A self-gravitating Bose mixture of 2 + 3 particles with masses 1 and 2

In the 3D continuum (ħ = 1), 2 bosons A of mass 1 and 3 bosons B of mass 2 attract through −g/r, with g = 1 for AA, 4 for BB and 2 for AB. Bound the lowest energy E at zero total momentum.

Final and intermediate bounds are rounded outwards (lower ones down, upper ones up). Gaps come from the printed bounds.

1. Sharing the kinetic energy. Give like pairs k = (pᵢ − pⱼ)/2, and unlike ones, with i in A, k = xpᵢ − ypⱼ, where x + y = 1. Each k is conjugate to its pair's separation, so if the kinetic energy is Σ ak², H is a sum of hydrogen atoms, each at least −g²/(4a). Let S and S′ be each species' sum of p², and ±Q its total momentum. Then Σ k² is (2S − Q²)/4 over AA, (3S′ − Q²)/4 over BB, and 3x²S + 2y²S′ + 2xyQ² over AB. Matching the kinetic energy fixes the three a. The best x below comes from a scan.
x = 1/2: 0.52(2S − Q²)/4 + 0.12(3S′ − Q²)/4 + 0.32(3S/4 + S′/2 + Q²/2) = S/2 + S′/4,
so E ≥ −(1²/0.52 + 3·4²/0.12 + 6·2²/0.32)/4 = −1550/13 ≥ −119.24.
x = 2/3: (1/4)(2S − Q²)/4 + (1/4)(3S′ − Q²)/4 + (9/32)(4S/3 + 2S′/9 + 4Q²/9) = S/2 + S′/4,
so E ≥ −(1²/(1/4) + 3·4²/(1/4) + 6·2²/(9/32))/4 = −211/3 ≥ −70.34.
x = 3/4: (13/121)(2S − Q²)/4 + (35/121)(3S′ − Q²)/4 + (32/121)(27S/16 + S′/8 + 3Q²/8) = S/2 + S′/4,
so E ≥ −(1²/(13/121) + 3·4²/(35/121) + 6·2²/(32/121))/4 ≥ −66.51.

2. Local energy. For ψ > 0, E is at least the least Hψ/ψ (Barta). Take a product of e^(−cr) over pairs, with c = μg and μ the reduced mass. Every 1/r cancels, each pair leaves −c²/(2μ), and each angle leaves −w cos θ, with w the product of the corner's two c over its mass. Maximize each triangle's three angles together. With unit vectors eᵢ along the opposite sides, taken round the triangle, Σ wᵢ cos θᵢ = w₁w₂w₃(Σ 1/wᵢ² − |Σ eᵢ/wᵢ|²)/2. Drop the square, unless one 1/w outweighs the other two: then the maximum is on a line, the two larger w less the smallest. Here c = 1/2 for AA, 4 for BB and 4/3 for AB, and the pairs leave −1/4 − 3·8 − 6·(4/3) = −129/4.
Three triangles AAB: w = 2/3, 2/3, 8/9 give at most ((8/9)·(2/3)/(2/3) + (8/9)·(2/3)/(2/3) + (2/3)·(2/3)/(8/9))/2 ≤ 1.139
Six triangles ABB: w = 16/9, 8/3, 8/3 give at most ((8/3)·(8/3)/(16/9) + (8/3)·(16/9)/(8/3) + (8/3)·(16/9)/(8/3))/2 ≤ 3.778
One triangle BBB: w = 8, 8, 8 give at most 3·8/2 = 12
So E ≥ −129/4 − 3·1.139 − 6·3.778 − 12 ≥ −70.34.

3. Product states. Any state bounds E from above, by −V²/(4T) after the best dilation, where V is its attraction and T its kinetic energy less the centre of mass's. N particles of mass m add N(1/m − 1/8)⟨p²⟩/2 to T. Clouds from e^(−ar) and e^(−br) have ⟨1/r₁₂⟩ = ab(a² + 3ab + b²)/(a + b)³, which is 5a/8 at a = b. For e^(−ar²/2) and e^(−br²/2) it's 2√(ab/(π(a + b))). T is 7/8 of an A's ⟨p²⟩ plus 9/16 of a B's.
With A in e^(−7r) and B in e^(−13r), T = (7/8)·49 + (9/16)·169 = 2207/16 and V = 5·7/8 + 12·5·13/8 + 12·7·13·(7² + 3·7·13 + 13²)/20³ ≥ 168.89. So E ≤ −168.89²/(4·(2207/16)) ≤ −51.69.
With A in e^(−r²/2) and B in e^(−3r²/2), T = 1.5·(7/8 + (9/16)·3) = 123/32 and V = (2/√π)(√(1/2) + 12·√(3/2) + 12·√(3/4)) ≥ 29.108. So E ≤ −29.108²/(4·(123/32)) ≤ −55.10.

Result: −66.51 ≤ E ≤ −55.10. Relative to the trial state's total binding, 55.10, the gaps are 116% (shared kinetic energy at x = 1/2), 27.7% (shared kinetic energy at x = 2/3), 20.7% (shared kinetic energy at x = 3/4) and 27.7% (local energy). Alone, each species' energy is at least −N²(N − 1)mg²/16 (Hall–Post), or −1/4 − 36 in all, so mixing gains at least 18.85.

Second case. 2 bosons A of mass 1 and 3 bosons B of mass 2 attract through −g/r, with g = 1 for AA, 1 for BB and 1 for AB.

1. Sharing the kinetic energy.
x = 1/2: 0.52(2S − Q²)/4 + 0.12(3S′ − Q²)/4 + 0.32(3S/4 + S′/2 + Q²/2) = S/2 + S′/4,
so E ≥ −(1²/0.52 + 3·1²/0.12 + 6·1²/0.32)/4 = −2375/208 ≥ −11.42.
x = 2/3: (1/4)(2S − Q²)/4 + (1/4)(3S′ − Q²)/4 + (9/32)(4S/3 + 2S′/9 + 4Q²/9) = S/2 + S′/4,
so E ≥ −(1²/(1/4) + 3·1²/(1/4) + 6·1²/(9/32))/4 = −28/3 ≥ −9.34.
x = 5/8: (47/147)(2S − Q²)/4 + (11/49)(3S′ − Q²)/4 + (128/441)(75S/64 + 9S′/32 + 15Q²/32) = S/2 + S′/4,
so E ≥ −(1²/(47/147) + 3·1²/(11/49) + 6·1²/(128/441))/4 ≥ −9.30.

2. Local energy. Here c = 1/2 for AA, 1 for BB and 2/3 for AB, and the pairs leave −1/4 − 3·(1/2) − 6·(1/3) = −15/4.
Three triangles AAB: w = 1/3, 1/3, 2/9 give at most ((1/3)·(1/3)/(2/9) + (1/3)·(2/9)/(1/3) + (1/3)·(2/9)/(1/3))/2 ≤ 0.4723
Six triangles ABB: w = 4/9, 1/3, 1/3 give at most ((4/9)·(1/3)/(1/3) + (4/9)·(1/3)/(1/3) + (1/3)·(1/3)/(4/9))/2 ≤ 0.5695
One triangle BBB: w = 1/2, 1/2, 1/2 give at most 3·(1/2)/2 = 0.75
So E ≥ −15/4 − 3·0.4723 − 6·0.5695 − 0.75 ≥ −9.34.

3. Product states. T is 7/8 of an A's ⟨p²⟩ plus 9/16 of a B's.
With A in e^(−5r) and B in e^(−7r), T = (7/8)·25 + (9/16)·49 = 791/16 and V = 5·5/8 + 3·5·7/8 + 6·5·7·(5² + 3·5·7 + 7²)/12³ ≥ 38.003. So E ≤ −38.003²/(4·(791/16)) ≤ −7.30.
With A in e^(−3r²) and B in e^(−11r²/2), T = 1.5·((7/8)·6 + (9/16)·11) = 549/32 and V = (2/√π)(√3 + 3·√(11/2) + 6·√(66/17)) ≥ 23.233. So E ≤ −23.233²/(4·(549/32)) ≤ −7.86.

Result: −9.30 ≤ E ≤ −7.86. Relative to the trial state's total binding, 7.86, the gaps are 45.3% (shared kinetic energy at x = 1/2), 18.8% (shared kinetic energy at x = 2/3), 18.3% (shared kinetic energy at x = 5/8) and 18.8% (local energy). Alone, each species' energy is at least −N²(N − 1)mg²/16 (Hall–Post), or −1/4 − 9/4 in all, so mixing gains at least 5.36.

Third case. 2 bosons A of mass 1 and 3 bosons B of mass 2 attract through −g/r, with g = 1 for AA, 1 for BB and 2 for AB.

1. Sharing the kinetic energy.
x = 1/2: 0.52(2S − Q²)/4 + 0.12(3S′ − Q²)/4 + 0.32(3S/4 + S′/2 + Q²/2) = S/2 + S′/4,
so E ≥ −(1²/0.52 + 3·1²/0.12 + 6·2²/0.32)/4 = −1325/52 ≥ −25.49.
x = 2/3: (1/4)(2S − Q²)/4 + (1/4)(3S′ − Q²)/4 + (9/32)(4S/3 + 2S′/9 + 4Q²/9) = S/2 + S′/4,
so E ≥ −(1²/(1/4) + 3·1²/(1/4) + 6·2²/(9/32))/4 = −76/3 ≥ −25.34.
x = 0.57: (27061/66049)(2S − Q²)/4 + (12155/66049)(3S′ − Q²)/4 + (20000/66049)(0.9747S + 0.3698S′ + 0.4902Q²) = S/2 + S′/4,
so E ≥ −(1²/(27061/66049) + 3·1²/(12155/66049) + 6·2²/(20000/66049))/4 ≥ −24.51.

2. Local energy. Here c = 1/2 for AA, 1 for BB and 4/3 for AB, and the pairs leave −1/4 − 3·(1/2) − 6·(4/3) = −39/4.
Three triangles AAB: w = 2/3, 2/3, 8/9 give at most ((8/9)·(2/3)/(2/3) + (8/9)·(2/3)/(2/3) + (2/3)·(2/3)/(8/9))/2 ≤ 1.139
Six triangles ABB: w = 16/9, 2/3, 2/3 give at most ((16/9)·(2/3)/(2/3) + (16/9)·(2/3)/(2/3) + (2/3)·(2/3)/(16/9))/2 ≤ 1.903
One triangle BBB: w = 1/2, 1/2, 1/2 give at most 3·(1/2)/2 = 0.75
So E ≥ −39/4 − 3·1.139 − 6·1.903 − 0.75 ≥ −25.34.

3. Product states. T is 7/8 of an A's ⟨p²⟩ plus 9/16 of a B's.
With A in e^(−7r) and B in e^(−9r), T = (7/8)·49 + (9/16)·81 = 1415/16 and V = 5·7/8 + 3·5·9/8 + 12·7·9·(7² + 3·7·9 + 9²)/16³ ≥ 80.127. So E ≤ −80.127²/(4·(1415/16)) ≤ −18.14.
With A in e^(−r²) and B in e^(−3r²/2), T = 1.5·((7/8)·2 + (9/16)·3) = 165/32 and V = (2/√π)(√1 + 3·√(3/2) + 12·√1.2) ≥ 20.107. So E ≤ −20.107²/(4·(165/32)) ≤ −19.60.

Result: −24.51 ≤ E ≤ −19.60. Relative to the trial state's total binding, 19.60, the gaps are 30.1% (shared kinetic energy at x = 1/2), 29.3% (shared kinetic energy at x = 2/3), 25.1% (shared kinetic energy at x = 0.57) and 29.3% (local energy). Alone, each species' energy is at least −N²(N − 1)mg²/16 (Hall–Post), or −1/4 − 9/4 in all, so mixing gains at least 17.1.